Is the CCSD density matrix that of any state? Cyanic acid (HOCN) with C–O at 2.6 Å, (10e, 9o)

The model geometry is planar Cs, with these bond lengths in Å: C–O 1.29; C–N 1.16; O–H 0.96. Angles: O–C–N 180°, H–O–C 112°. From there C–O is set to 2.6 Å, the pieces moving rigidly. H is the Coulomb Hamiltonian of 10 electrons in the 9 natural orbitals of a ¹A′ CASSCF/def2-SVP solution, with 6 inner orbitals (5 a′, 1 a″) kept full. This finite model is defined by its integrals in double precision, and its lower bounds say nothing about the continuum.

Orbitals (Cs labels; main atomic weights):
1 (a′): σ(O–H); O 2p 65%, H 1s 29%
2 (a′): σ(C–N); N 2p 59%, N 2s 23%
3 (a″): π(C–N); N 2p 55%, C 2p 45%
4 (a′): in-plane π(C–N); N 2p 55%, C 2p 45%
5 (a′): σ(C–O); O 2p 49%, C 2p 25%
6 (a′): σ*(C–O); O 2p 50%, C 2p 22%
7 (a′): in-plane π*(C–N); C 2p 55%, N 2p 45%
8 (a″): π*(C–N); C 2p 55%, N 2p 45%
9 (a′): σ*(O–H); H 1s 61%, O 2p 22%

The determinant Φ with occupations |222220000⟩ lies at −167.2776 hartree. E is H's lowest singlet eigenvalue, in millihartree (mEh) from there, and −E will be called the correlation energy. Which positivity conditions do the CCSD moments break, and does that take the CCSD energy below E?

Energy bounds are rounded outwards (lower ones down, upper ones up), and the Hartree–Fock, MP2, CCSD and CCSD(T) energies towards E. The bounds' gaps, and the percentages that follow, come from the printed numbers.

⟨H⟩ is linear in the one- and two-electron density matrices (the moments), so its minimum under conditions that every state obeys is a lower bound, here certified in interval arithmetic. The minimizing moments are called the optimum. With annihilators a, occupations n = a†a and their total N, ⟨B†B⟩ ≥ 0 for any linear combination B of monomials aa (D), a†a† (Q) or a†a (G). For aaa (T1) or a†aa (T2), the three-electron terms cancel in ⟨B†B + BB†⟩ ≥ 0. The moments are spin-invariant, and obey the sum rules ⟨X(N − 10)⟩ = ⟨XS_z⟩ = 0 for X = 1 or a†a.

Full CI (2,744 ¹A′ functions) gives a state Ψ with the leading weights |222220000⟩ 0.615, |222202000⟩ 0.272, |221120110⟩ 0.014, |222020200⟩ 0.012, |220220020⟩ 0.012, |212121100⟩ 0.0073. Ψ proves E ≤ −299.323 and is numerically exact, so a lower bound's gap to that is its own slack. MP2, CCSD (iterated from the CISD amplitudes) and CCSD(T) are floating-point values for the same H, on the restricted Hartree–Fock solution that Φ relaxes to. Its HOMO–LUMO gap is 0.32 hartree. In mEh from Φ, it lies at −2.754, MP2 at −212.868, CCSD at −290.223 and CCSD(T) at −300.881.

The CCSD moments are symmetrized matrix elements between its left (Λ) and right states. They obey the sum rules and give its energy, but since the two states differ, squares need not be positive. Like the optima, they are uncertified. In this selection, n with no arrow counts both spins, and S is an orbital's spin.
rounded mean of | Ψ | CCSD | DQG+T1+T2 | DQG
n₁ | 1.978 | 1.978 | 1.977 | 1.973
n₂ | 1.965 | 1.980 | 1.962 | 1.944
n₃ | 1.920 | 1.919 | 1.916 | 1.884
n₄ | 1.919 | 1.919 | 1.916 | 1.884
n₅ | 1.386 | 1.399 | 1.387 | 1.412
n₆ | 0.639 | 0.614 | 0.640 | 0.675
n₇ | 0.086 | 0.085 | 0.090 | 0.101
n₈ | 0.086 | 0.084 | 0.090 | 0.101
n₉ | 0.022 | 0.022 | 0.023 | 0.025
a†₆↑a†₆↓a₅↓a₅↑ | −0.441 | −0.438 | −0.438 | −0.417
a†₇↑a†₇↓a₄↓a₄↑ | −0.133 | −0.139 | −0.135 | −0.139
a†₈↑a†₈↓a₃↓a₃↑ | −0.133 | −0.139 | −0.135 | −0.140
S₃·S₈ | −0.016 | −0.010 | −0.016 | −0.019
S₂·S₆ | −0.009 | −0.004 | −0.009 | −0.008

An eigenvalue is the least value of a condition's mean square over B with coefficients of norm 1. For the CCSD moments:
condition | eigenvalue | its operator B
D | −0.0013 | 0.69 a₇↓a₆↑ − 0.69 a₇↑a₆↓ − 0.10 a₅↓a₄↑ + 0.10 a₅↑a₄↓ + …
Q | −0.0021 | 0.68 a†₄↑a†₅↓ − 0.68 a†₄↓a†₅↑ − 0.13 a†₂↑a†₄↓ + 0.13 a†₂↓a†₄↑ − 0.11 a†₆↑a†₇↓ + …
G | −0.0034 | 0.61 a†₄↑a₇↓ − 0.61 a†₃↑a₈↓ + 0.43 a†₅↑a₆↓ − 0.18 a†₆↑a₅↓ − 0.13 a†₁↑a₉↓ + …
T1 | −0.0020 | 0.65 a₇↑a₆↓a₂↑ − 0.45 a₆↓a₆↑a₄↑ − 0.38 a₇↑a₆↑a₂↓ − 0.30 a₅↓a₅↑a₄↑ − 0.27 a₇↓a₆↑a₂↑ + …
T2 | −0.014 | 0.56 a†₅↓a₆↓a₆↑ − 0.43 n₆↑a₅↑ − 0.42 n₆↓a₅↑ + 0.36 n₅↓a₅↑ − 0.17 n₇↓a₅↑ + …

CCSD violates D, for example on orbitals 3 [π(C–N)], 4 [in-plane π(C–N)], 7 [in-plane π*(C–N)] and 8 [π*(C–N)]. Take B₁ = a₄↓a₃↑, B₂ = a₄↑a₃↓ and B₃ = a₈↓a₇↑.
rounded mean of | Ψ | CCSD
B₁†B₁ = n₃↑n₄↓ | 0.9301 | 0.9282
B₂†B₂ = n₃↓n₄↑ | 0.9301 | 0.9282
B₃†B₃ = n₇↑n₈↓ | 0.0108 | 0.0088
B₁†B₂ = a†₃↑a†₄↓a₄↑a₃↓ | −0.0054 | −0.0065
B₁†B₃ = a†₃↑a†₄↓a₈↓a₇↑ | 0.0338 | 0.0390
B₂†B₃ = a†₃↓a†₄↑a₈↓a₇↑ | −0.0833 | −0.0838
For B = B₁ − 2B₂ − 21B₃, the last column gives ⟨B†B⟩ = 0.9282 + 4×0.9282 + 441×0.0088 + 4×0.0065 − 42×0.0390 − 84×0.0838 = −0.1294, against 1.0181 in Ψ.

CCSD violates Q, for example on orbitals 5 [σ(C–O)] and 6 [σ*(C–O)]. Take B₁ = a†₆↑a†₆↓ and B₂ = a†₅↑a†₅↓.
rounded mean of | Ψ | CCSD
B₁†B₁ = (1−n₆↑)(1−n₆↓) = 1 − n₆↑ − n₆↓ + n₆↑n₆↓ | 0.6631 | 0.6721
B₂†B₂ = (1−n₅↑)(1−n₅↓) = 1 − n₅↑ − n₅↓ + n₅↑n₅↓ | 0.2937 | 0.2833
B₁†B₂ = a₆↓a₆↑a†₅↑a†₅↓ = a†₅↑a†₅↓a₆↓a₆↑ | −0.4408 | −0.4377
In the last column the cross term's size exceeds the Cauchy–Schwarz limit √(0.6721×0.2833) = 0.4364. For B = 2B₁ + 3B₂, ⟨B†B⟩ = 4×0.6721 + 9×0.2833 − 12×0.4377 = −0.0143, against 0.0061 in Ψ.

CCSD violates G, for example on orbitals 3 [π(C–N)], 5 [σ(C–O)], 6 [σ*(C–O)] and 8 [π*(C–N)]. Take B₁ = a†₆↑a₃↑, B₂ = a†₆↓a₃↓ and B₃ = a†₅↑a₈↑.
rounded mean of | Ψ | CCSD
B₁†B₁ = n₃↑(1−n₆↑) = n₃↑ − n₃↑n₆↑ | 0.6567 | 0.6592
B₂†B₂ = n₃↓(1−n₆↓) = n₃↓ − n₃↓n₆↓ | 0.6567 | 0.6592
B₃†B₃ = (1−n₅↑)n₈↑ = n₈↑ − n₅↑n₈↑ | 0.0149 | 0.0058
B₁†B₂ = a†₃↑a₆↑a†₆↓a₃↓ = −a†₃↑a†₆↓a₆↑a₃↓ | 0.0009 | 0.0039
B₁†B₃ = a†₃↑a₆↑a†₅↑a₈↑ = a†₃↑a†₅↑a₈↑a₆↑ | −0.0189 | −0.0297
B₂†B₃ = a†₃↓a₆↓a†₅↑a₈↑ = a†₃↓a†₅↑a₈↑a₆↓ | −0.0448 | −0.0610
For B = B₁ + 2B₂ + 18B₃, the last column gives ⟨B†B⟩ = 0.6592 + 4×0.6592 + 324×0.0058 + 4×0.0039 − 36×0.0297 − 72×0.0610 = −0.2704, against 4.2087 in Ψ.

CCSD violates T1, for example on orbitals 2 [σ(C–N)], 5 [σ(C–O)] and 6 [σ*(C–O)]. Take B₁ = a₅↑a₂↓a₂↑, B₂ = a₅↓a₅↑a₂↑, B₃ = a₆↓a₆↑a₂↑ and B₄ = a₆↓a₆↑a₅↑ (braces are anticommutators).
rounded mean of | Ψ | CCSD
{B₁†, B₁} = n₂↑n₂↓n₅↑ + (1−n₂↑)(1−n₂↓)(1−n₅↑) = 1 − n₂↑ − n₂↓ − n₅↑ + n₂↑n₂↓ + n₂↑n₅↑ + n₂↓n₅↑ | 0.66998 | 0.68427
{B₂†, B₂} = n₂↑n₅↑n₅↓ + (1−n₂↑)(1−n₅↑)(1−n₅↓) | 0.66949 | 0.67324
{B₃†, B₃} = n₂↑n₆↑n₆↓ + (1−n₂↑)(1−n₆↑)(1−n₆↓) | 0.29945 | 0.28844
{B₄†, B₄} = n₅↑n₆↑n₆↓ + (1−n₅↑)(1−n₆↑)(1−n₆↓) | 0.00460 | 0.00150
{B₁†, B₂} = −[n₂↑n₅↑ − (1−n₂↑)(1−n₅↑)]a†₂↓a₅↓ = (1 − n₂↑ − n₅↑)a†₂↓a₅↓ | −0.00415 | −0.00601
{B₁†, B₃} = [n₂↑ + (1−n₂↑)]a†₂↓a†₅↑a₆↓a₆↑ = a†₂↓a†₅↑a₆↓a₆↑ | 0.00754 | −0.03106
{B₁†, B₄} = [n₅↑ + (1−n₅↑)]a†₂↑a†₂↓a₆↓a₆↑ = a†₂↑a†₂↓a₆↓a₆↑ | −0.00811 | −0.00534
{B₂†, B₃} = [n₂↑ + (1−n₂↑)]a†₅↑a†₅↓a₆↓a₆↑ = a†₅↑a†₅↓a₆↓a₆↑ | −0.44076 | −0.43765
{B₂†, B₄} = −[n₅↑ + (1−n₅↑)]a†₂↑a†₅↓a₆↓a₆↑ = −a†₂↑a†₅↓a₆↓a₆↑ | 0.00754 | −0.03106
{B₃†, B₄} = [n₆↑n₆↓ − (1−n₆↑)(1−n₆↓)]a†₂↑a₅↑ = −(1 − n₆↑ − n₆↓)a†₂↑a₅↑ | −0.00603 | 0.01958
For B = B₁ + 7B₂ + 9B₃ + 25B₄, the last column gives ⟨B†B + BB†⟩ = 0.68427 + 49×0.67324 + 81×0.28844 + 625×0.00150 − 14×0.00601 − 18×0.03106 − 50×0.00534 − 126×0.43765 − 350×0.03106 + 450×0.01958 = −0.13995, against 4.66730 in Ψ.

CCSD violates T2, for example on orbitals 1 [σ(O–H)], 6 [σ*(C–O)] and 9 [σ*(O–H)]. Take B₁ = a†₉↓a₆↑a₁↑ and B₂ = a†₉↓a₉↑a₆↑.
rounded mean of | Ψ | CCSD
{B₁†, B₁} = n₁↑n₆↑(1−n₉↓) + (1−n₁↑)(1−n₆↑)n₉↓ = n₉↓ + n₁↑n₆↑ − n₁↑n₉↓ − n₆↑n₉↓ | 0.32149 | 0.31588
{B₂†, B₂} = n₆↑n₉↑(1−n₉↓) + (1−n₆↑)(1−n₉↑)n₉↓ | 0.00007 | 0.00002
{B₁†, B₂} = −[n₆↑(1−n₉↓) − (1−n₆↑)n₉↓]a†₁↑a₉↑ = −(n₆↑ − n₉↓)a†₁↑a₉↑ | 0.00183 | −0.00444
In the last column the cross term's size exceeds the Cauchy–Schwarz limit √(0.31588×0.00002) = 0.00251. For B = B₁ + 48B₂, ⟨B†B + BB†⟩ = 0.31588 + 2304×0.00002 − 96×0.00444 = −0.06428, against 0.65845 in Ψ.

The lower bounds L are:
conditions | L | gap over −E | seconds
DQ | −2078.406 | 594% | 0.9
DQG | −325.345 | 8.7% | 1.3
DQG+T1 | −307.878 | 2.9% | 2.6
DQG+T1+T2 | −301.252 | 0.64% | 20
Each comes with an identity ⟨H⟩ − L = a sum of squares, which holds for any moments that obey the sum rules. Split by condition, the certificates found give, in mEh:
certificate | moments | D | Q | G | T1 | T2 | rounding | ⟨H⟩ − L
DQ | Ψ | 319.857 | 1459.225 | – | – | – | 0.001 | 1779.083
DQ | CCSD | 317.635 | 1470.548 | – | – | – | 0.000 | 1788.183
DQG | Ψ | 3.682 | 4.614 | 17.725 | – | – | 0.001 | 26.022
DQG | CCSD | 3.292 | 5.604 | 26.227 | – | – | −0.001 | 35.122
DQG+T1 | Ψ | 0.304 | 1.302 | 3.708 | 3.239 | – | 0.002 | 8.555
DQG+T1 | CCSD | 0.171 | 1.052 | 10.938 | 5.494 | – | 0.000 | 17.655
DQG+T1+T2 | Ψ | 0.001 | 0.065 | 0.771 | 0.012 | 1.079 | 0.001 | 1.929
DQG+T1+T2 | CCSD | −0.004 | 0.026 | 4.166 | 0.194 | 6.647 | 0.000 | 11.029

CCSD is at least 9.100 mEh above E (about 3.0% of −E), although no state has its moments. CCSD(T) lies within the last pair of printed bounds, which do not say on which side of E it is. MP2 is at least 86.455 mEh above E (about 29% of −E).